Building the Kantorovich potential of three electrons on 10 sites of a simple cubic lattice

A finite lattice model has three electrons, at most one per site. The sites are A (1,0,0), B (0,1,0), C (1,1,0), D (1,0,1), E (2,0,1), F (0,1,1), G (1,1,1), H (2,1,1), J (1,0,2), K (1,1,2). The Coulomb pair energy 100/r is rounded to w = 100, 71, 58, 50, 45, 41 at squared distances r² = 1, 2, 3, 4, 5, 6. The mean occupations are ρ = A 0.2, B 0.4, C 0.4, D 0.2, E 0.4, F 0.4, G 0.3, H 0.2, J 0.2, K 0.3. A plan is a mixture of configurations (lists of occupied sites) with these means, and V is the least mean repulsion of any plan. No quantum state with these occupations has less.

The pair energies are
   B   C   D   E   F   G   H   J   K
A 71 100 100  71  58  71  58  50  45
B    100  58  41 100  71  45  41  45
C         71  58  71 100  71  45  50
D            100  71 100  71 100  71
E                 45  71 100  71  58
F                    100  50  58  71
G                        100  71 100
H                             58  71
J                                100

Given any potential u on the sites, call a configuration's repulsion minus its sum of u its net energy. If c is the lowest of the 120 net energies, averaging gives V ≥ c + Σ u_i ρ_i. Start from the Hartree potential Σ_{j≠i} w_ij ρ_j, rounded: u = A 196, B 174, C 194, D 226, E 165, F 185, G 235, H 195, J 179, K 177. The lowest is BDH, with c = 174 − 174 − 226 − 195 = −421, so V ≥ −421 + 570 = 149.

If every lowest configuration has at most k electrons in a set S, but ρ(S) > k, raising u on S by δ gains δ(ρ(S) − k), until a fuller configuration ties. Each step scans many sets for an S with a large gain. It lists the configurations that are lowest, then one that ties with them soonest and its present net energy.
1. S = BCEFGK has ρ = 2.2 but gets 1 from BDH. BDG has 2 there, at 229 − 174 − 226 − 235 = −406, so δ = 15. Now u = (196, 189, 209, 226, 180, 200, 250, 195, 179, 192), c = −436, V ≥ 167.
2. S = EFJK has ρ = 1.3 but gets at most 1 from BDG, BDH, BEG. BEK has 2 there, at 144 − 189 − 180 − 192 = −417, so δ = 19. Now u = (196, 189, 209, 226, 199, 219, 250, 195, 198, 211), c = −455, V ≥ 172.7.
3. S = ABCH has ρ = 1.2 but gets at most 1 from BEG, BEK, EFK. AFH has 2 there, at 166 − 196 − 219 − 195 = −444, so δ = 11. Now u = (207, 200, 220, 226, 199, 219, 250, 206, 198, 211), c = −466, V ≥ 174.9.
4. S = CJ has ρ = 0.6 but gets none from AFH, BEG, BEK. BGJ has 1 there, at 183 − 200 − 250 − 198 = −465, so δ = 1. Now u = (207, 200, 221, 226, 199, 219, 250, 206, 199, 211), c = −466, V ≥ 175.5.
5. S = BCF has ρ = 1.2 but gets 1 from AFH, BEG, BEK, BGJ, CDK. CEF has 2 there, at 174 − 221 − 199 − 219 = −465, so δ = 1. Now u = (207, 201, 222, 226, 199, 220, 250, 206, 199, 211), c = −467, V ≥ 175.7.

The lowest configurations can now be mixed into ρ, and such a plan attains the bound:
probability | configuration | repulsion | sum of u
0.2 | AFH | 58 + 58 + 50 = 166 | 633
0.2 | BGJ | 71 + 41 + 71 = 183 | 650
0.2 | CDK | 71 + 50 + 71 = 192 | 659
0.2 | CEF | 58 + 71 + 45 = 174 | 641
0.1 | BEG | 41 + 71 + 71 = 183 | 650
0.1 | BEK | 41 + 45 + 58 = 144 | 611
Hence V = 0.2·166 + 0.2·183 + 0.2·192 + 0.2·174 + 0.1·183 + 0.1·144 = 175.7, which is 109.32 below the mean field, Σ_{i<j} w_ij ρ_i ρ_j = 285.02. Relative to that 109.32, the gap was 24% initially, 8.0% after step 1, 0.73% after step 3 and 0.18% after step 4.

A state with this density exceeds V by its mean net energy above c. The next configurations are CEK (1 above), AFK (3 above), AGJ (3 above), BDK (3 above), BHJ (5 above) and CFK (6 above). So any state with this density, quantum or classical, whose repulsion is at most 175.8 has at least 90% of its probability on the seven lowest ones.